Bounds on ground-state correlations in the Hubbard model on the frustrated diamond chain at n = 1

Spin-½ electrons move on an infinite one-dimensional lattice with sites A, B and C in each cell. Each cell's bonds, with the far end's cell offset in brackets, are of two types:
  α (sides): A–B, A–C, B–A(1), C–A(1), with t = 1
  β (short diagonals): B–C, with t = 0.8
Coordination numbers are 4 for A, and 3 for B and C.

  H = −Σ_bonds t T_ij + Σ_sites U d_i,

with T_ij = Σ_σ (c†_iσ c_jσ + h.c.), n_i = n_i↑ + n_i↓ and d_i = n_i↑ n_i↓. Here U = 16. There is n = 1 electron per site, and e is the ground-state energy per site. What can be proved about ⟨d(A0)⟩ and ⟨n(B0)⟩ and about other local means, in any ground state averaged over the translations and point symmetries of H? Sites are named by position, so B1 is site B of cell 1.

Bounds and proved ranges are rounded outwards (lower ends down, upper ends up). Percentages and ratios come from the printed numbers.

Averaging also over spin rotations changes none of the means bounded here. The state's expectation values (moments) have the given density, and obey four more kinds of constraint. Minimizing and maximizing a mean over all symmetric moments that do so is a semidefinite program, whose dual certifies the range.

Positivity: ⟨O†O⟩ ≥ 0 for every O on one bond, and for all linear combinations of the following. Operators are taken from windows: those of radius 0 to 3, counted in bonds, around the site A0 hold 1, 5, 7 and 11 sites. The largest supplies c_i; b_i. That of radius 1 supplies S_i; {n_i, n_i²}; c_i c_i; c†_i c_j; c_i c_j; ñ_i c_j; S_i c_j; c†_i c_j c_j; S_i S_j; S_i c_l; ñ_i c_l. Here a pair i, j is a bond; l is two bonds from i; ñ_i = n_i − 1; b_iσ = (2n_i,−σ − 1)c_iσ; S is the spin. Adjoints and all spin components are included. Positivity is also imposed for all O on the sites A0 B0 C0 A1. These involve 641 moments and give e ≥ −0.2167.

Energy: a ground state lies below every trial state. Uncorrelated sites, filled at random so as to minimize just the on-site terms, have energy 0. A Hartree–Fock state (local spins up to 0.49, a net spin of 0.17 per site) gives e ≤ −0.1651. Matrix-product states of bond dimension 16 and 40 give e ≤ −0.1994 and −0.1996, the last with Sᶻ = 1/2 per cell. So the moments' energy is held below −0.1996.

Stationarity: ⟨[H, O]⟩ = 0 for every number-conserving O. A search among O of low degree gave 22 independent equations with no new moments, raising the bound to −0.2151. Of four simple examples, the three most violated without stationarity follow. We write P_ij = c†_i↑ c†_i↓ c_j↓ c_j↑ + h.c., X_ij = Σ_σ (c†_iσ c_jσ + h.c.) n_i,−σ, Y_ij = Σ_σ (c†_iσ c_jσ + h.c.)(n_i,−σ − n_j,−σ)², S_ij = ½ c†_i σ c_j + h.c. (σ being the Pauli matrices) and R_kij = c†_k↑ c†_k↓ (c_i↓ c_j↑ + c_j↓ c_i↑) + h.c.
O = Σ_σ n_i,−σ c†_iσ c_jσ − h.c., with i = A1, j = B1, gives after merging equivalent terms
  4⟨d(A1)⟩ − ⟨n(A1) n(B1)⟩ + 4⟨S(A1)·S(B1)⟩ + 2⟨P(A1,B1)⟩ + 8.8⟨X(A1,B1)⟩ − 8⟨X(B1,A1)⟩ + 8⟨Y(A1,B1)⟩ + ⟨X(A1,A2)⟩ − 0.5⟨n(A1) T(B1,C1)⟩ + 2⟨S(A1)·S(B1,C1)⟩ + ⟨R(A1,B1,C1)⟩ − 0.5⟨n(A1) T(B0,B1)⟩ + 2⟨S(A1)·S(B0,B1)⟩ + ⟨R(A1,B0,B1)⟩ − 0.5⟨n(A1) T(C0,B1)⟩ + 2⟨S(A1)·S(C0,B1)⟩ + ⟨R(A1,C0,B1)⟩ = 0.
Without stationarity, the moments found at the lowest and highest ⟨d(A0)⟩ make it −1.00 and 1.07.
O = Σ_σ c†_iσ c_jσ − h.c., with i = B1, j = A1, gives after merging equivalent terms
  −2⟨n(A1)⟩ + 2⟨n(B1)⟩ − 0.8⟨T(A1,B1)⟩ − 16⟨X(A1,B1)⟩ + 16⟨X(B1,A1)⟩ + ⟨T(B1,C1)⟩ − ⟨T(A1,A2)⟩ + ⟨T(B0,B1)⟩ + ⟨T(C0,B1)⟩ = 0.
From the best trial state's unrounded means these terms are about −1.99, 2.00, −0.23, −2.23, 2.44, 0.003, 0.003, 0.001 and 0.001, which cancel to two decimals. Without stationarity, the moments found at the lowest and highest ⟨d(A0)⟩ make it 0.98 and −1.03.
O = Σ_σ n_i,−σ c†_iσ c_jσ − h.c., with i = B1, j = A1, gives after merging equivalent terms
  4⟨d(B1)⟩ − ⟨n(A1) n(B1)⟩ + 4⟨S(A1)·S(B1)⟩ + 2⟨P(A1,B1)⟩ − 8⟨X(A1,B1)⟩ + 8⟨X(B1,A1)⟩ + 8⟨Y(A1,B1)⟩ + ⟨X(B1,C1)⟩ + ⟨X(B0,B1)⟩ + ⟨X(C0,B1)⟩ − 0.4⟨n(B1) T(A1,C1)⟩ + 1.6⟨S(B1)·S(A1,C1)⟩ + 0.8⟨R(B1,A1,C1)⟩ − 0.5⟨n(B1) T(A1,A2)⟩ + 2⟨S(B1)·S(A1,A2)⟩ + ⟨R(B1,A1,A2)⟩ = 0.
Without stationarity, the moments found at the lowest and highest ⟨d(A0)⟩ make it 0.002 and −0.05.

Stability: the state is a ground state of H − μN for some chemical potential μ, so ⟨O†[H − μN, O]⟩ ≥ 0. This is imposed for linear combinations of one-site operators from the window of radius 1. Since μ is unknown, they have to conserve N. For Hermitian O it is the sum rule ⟨[O, [H, O]]⟩ ≥ 0:
  O = d(A0) gives 4⟨X(A0,B0)⟩ ≥ 0;
  O = n(A0) gives 4⟨T(A0,B0)⟩ ≥ 0.

The table has the proved ranges as constraints are added, and then as some are weakened again.
constraints | ⟨d(A0)⟩ | ⟨n(B0)⟩ | seconds
single bonds and energy | 0.0000 to 0.3005 | 0.8630 to 1.1370 | 0.1
positivity and energy | 0.0066 to 0.0349 | 0.9908 to 1.0127 | 7
+ stationarity | 0.0145 to 0.0224 | 0.9990 to 1.0036 | 6
+ stability | 0.0145 to 0.0224 | 0.9990 to 1.0036 | 6
all four, with the mean-field ceiling −0.1651 | 0.0112 to 0.0304 | 0.9955 to 1.0071 | 6
no energy ceiling | 0.0000 to 0.8774 | 0.5747 to 1.3933 | 5
no energy ceiling and no stability | 0.0000 to 0.9855 | 0.5076 to 1.4911 | 5
For ⟨d(A0)⟩, stationarity narrows the range by 72%. With no ceiling it is 111 times as wide, and there stability cuts 11% of the range. For ⟨n(B0)⟩, stationarity narrows the range by 79%. With no ceiling it is 178 times as wide, and there stability cuts 17% of the range.

With all constraints, the proved ranges are these, beside uncertified values.
mean | bonds apart | proved range | best trial state | mean field
⟨n(B0)⟩ | 0 | 0.9990 to 1.0036 | 1.0016 | 1.0014
⟨n(A0)⟩ | 0 | 0.9928 to 1.0019 | 0.9967 | 0.9972
⟨d(A0)⟩ | 0 | 0.0145 to 0.0224 | 0.0160 | 0.0137
⟨d(B0)⟩ | 0 | 0.0092 to 0.0143 | 0.0099 | 0.0083
⟨T(B0,C0)⟩ | 1 | −0.004 to 0.184 | 0.003 | 0.003
⟨T(A0,B0)⟩ | 1 | 0.255 to 0.341 | 0.292 | 0.245
⟨T(B0,C1)⟩ | 2 | −0.090 to 0.066 | 0.001 | 0.001
⟨S(A0)·S(B0)⟩ | 1 | −0.361 to −0.248 | −0.348 | −0.244
⟨S(B0)·S(C0)⟩ | 1 | −0.177 to 0.242 | 0.241 | 0.242
⟨S(B0)·S(C1)⟩ | 2 | −0.304 to 0.244 | 0.209 | 0.242
⟨n(A0) n(B0)⟩ | 1 | 0.9841 to 0.9929 | 0.9897 | 0.9911
⟨n(B0) n(C0)⟩ | 1 | 0.993 to 1.008 | 1.003 | 1.003
⟨n(B0) n(C1)⟩ | 2 | 0.989 to 1.014 | 1.003 | 1.003
⟨P(B0,C0)⟩ | 1 | −0.0043 to 0.0052 | −0.0002 | −0.0001

The sign of the spin correlation is antiferromagnetic for ⟨S(A0)·S(B0)⟩, and left open for ⟨S(B0)·S(C0)⟩ and ⟨S(B0)·S(C1)⟩. The ranges prove, for instance, ⟨d(A0)⟩ > ⟨d(B0)⟩, ⟨S(B0)·S(C0)⟩ > ⟨S(A0)·S(B0)⟩ and ⟨n(B0) n(C0)⟩ > ⟨n(A0) n(B0)⟩. They exclude the mean-field value of ⟨d(A0)⟩, ⟨d(B0)⟩, ⟨T(A0,B0)⟩ and ⟨S(A0)·S(B0)⟩. The energy itself is known to 7.8% of the 0.1996 gained over the uncorrelated sites: −0.2151 ≤ e ≤ −0.1996.